The scattering length of the finite-range potential (1 − √r)² in the s wave, bounded by its Born series

In the continuum in three dimensions, H = −∇² + g v(r) (ħ = 1, mass ½), with v(r) = (1 − √r)² for r < 1 and v = 0 beyond. At zero energy and ℓ = 0 the radial function R approaches 1 − a/r. How tightly do N Born terms confine a at g = −24 and g = 60, and what changes with ℓ = 1?

Bounds are rounded outwards (lower ones down, upper ones up), as is the limit on the eigenvalues x, but coefficients in formulas go to the nearest. Percentages, except shares of μ, come from the printed numbers.

Expand R = Σ(−g)ⁿfₙ from the free solution f₀ = 1. Later orders are bounded and solve −fₙ₊₁″ − 2fₙ₊₁′/r = v fₙ with fₙ₊₁′(1) = −fₙ₊₁(1). Then a = m₀g − m₁g² + m₂g³ − …, with mₙ = fₙ₊₁(1).

v f₀ = 1 − 2√r + r
f₁ = 1/30 − r²/6 + 8r^(5/2)/35 − r³/12
m₀ = 1/84 ≈ 0.01190476
v f₁ = 1/30 − √r/15 + r/30 − r²/6 + 59r^(5/2)/105 − 99r³/140 + 83r^(7/2)/210 − r⁴/12
f₂ = 89/103950 − r²/180 + 4r^(5/2)/525 − r³/360 + r⁴/120 − 236r^(9/2)/10395 + 33r⁵/1400 − 166r^(11/2)/15015 + r⁶/504
m₁ = 7/25740 ≈ 0.0002719503
m₂ ≈ 6.504510×10⁻⁶, m₃ ≈ 1.565599×10⁻⁷, m₄ ≈ 3.772068×10⁻⁹, m₅ ≈ 9.089705×10⁻¹¹

These are moments of a positive measure μ on the eigenvalues x of the Birman–Schwinger kernel K = √v (−∇²)⁻¹ √v, and a = ∫ g dμ/(1 + gx). Here Tr K = 1/30 ≈ 0.033333, which exceeds each x, so 0 < x < 1/30. For g > −30, Jensen's inequality for dμ shows that (g/84)/(1 + 49g/2145) is below a for repulsion and above it for attraction. For x dμ it gives a ≤ g/84 − (7g²/25740)/(1 + 0.0239180g). For (1 − 30x)dμ, whose mean is (m₁ − 30m₂)/(m₀ − 30m₁) ≈ 0.0205045, it gives a ≥ 0.00973392g/(1 + 0.0205045g) + 0.00217084g/(1 + g/30). With m₀m₂ − m₁² ≈ 3.4777×10⁻⁹, m₀m₃ − m₁m₂ ≈ 9.4905×10⁻¹¹ and m₁m₃ − m₂² ≈ 2.6786×10⁻¹³, the two-point Gauss rule sharpens the first formula to (g/84 + 0.0000529273g²)/(1 + 0.0272897g + 0.0000770226g²). Decimals are shown rounded, while these formulas, the Born sums and the bounds use unrounded ones. The tables use such rules for N moments, fixing nodes at the ends of the range as needed (Radau, Lobatto), and gaps are relative to a as found by direct integration.

At g = −24 the sector has no bound state, since 24 < 30:
N | Born sum | lower | upper | gap
1 | −0.2857 | −1.429 | −0.285 | 175%
2 | −0.4424 | −1.069 | −0.632 | 67%
3 | −0.5323 | −0.721 | −0.6534 | 10%
4 | −0.5842 | −0.6623 | −0.655419 | 1.0%
5 | −0.6143 | −0.65558 | −0.65545089 | 0.020%
6 | −0.6316 | −0.6554556 | −0.6554518590 | 0.00057%
Direct integration (uncertified) gives −0.6554518679, so the four-term sum misses by 11% and the Gauss rule by 0.0050%.

At g = 60 the series diverges, its radius being below m₀/m₁ ≈ 43.78:
N | Born sum | lower | upper | gap
1 | 0.7143 | 0.238 | 0.715 | 154%
2 | −0.2647 | 0.3013 | 0.388 | 28%
3 | 1.140 | 0.3052 | 0.3123 | 2.3%
4 | −0.8888 | 0.310438 | 0.3116 | 0.37%
5 | 2.044 | 0.310456 | 0.3104906 | 0.011%
6 | −2.197 | 0.310487100 | 0.3104894 | 0.00074%
Direct integration (uncertified) gives 0.310487167, so the upper bound has 96% of the slack at N = 4.

With ℓ = 1, R approaches r − a/r², R/r = Σ(−g)ⁿfₙ, f₀ = 1 and −fₙ₊₁″ − 4fₙ₊₁′/r = v fₙ with fₙ₊₁′(1) = −3fₙ₊₁(1):
v f₀ = 1 − 2√r + r
f₁ = 1/90 − r²/10 + 8r^(5/2)/55 − r³/18
m₀ = 1/990 ≈ 0.001010101
v f₁ = 1/90 − √r/45 + r/90 − r²/10 + 19r^(5/2)/55 − 221r³/495 + 127r^(7/2)/495 − r⁴/18
f₂ = 17/217800 − r²/900 + 4r^(5/2)/2475 − r³/1620 + r⁴/280 − 76r^(9/2)/7425 + 221r⁵/19800 − 508r^(11/2)/92565 + r⁶/972
m₁ = 251/63617400 ≈ 3.945461×10⁻⁶
m₂ ≈ 1.888664×10⁻⁸, m₃ ≈ 9.557718×10⁻¹¹
Now Tr K = 1/90 ≈ 0.011111 and Tr K² = 8/245025 ≈ 0.000032650, so 0 < x < 1/175. For g > −175, 0.000492180g/(1 + 0.00200316g) + 0.000517921g/(1 + g/175) ≤ a ≤ g/990 − (251g²/63617400)/(1 + 0.00478693g). At g = −24 that is −0.0268147 ≤ a ≤ −0.0268099, around the integrated −0.026812288, a gap of 0.018% instead of 10%. The Gauss rule (g/990 + 2.39181×10⁻⁶ g²)/(1 + 0.00627390g + 5.80811×10⁻⁶ g²) gives a ≤ −0.026812259. Numerically, the largest x is 1/192.2 instead of 1/41.50, and its share of μ 66% instead of 94%.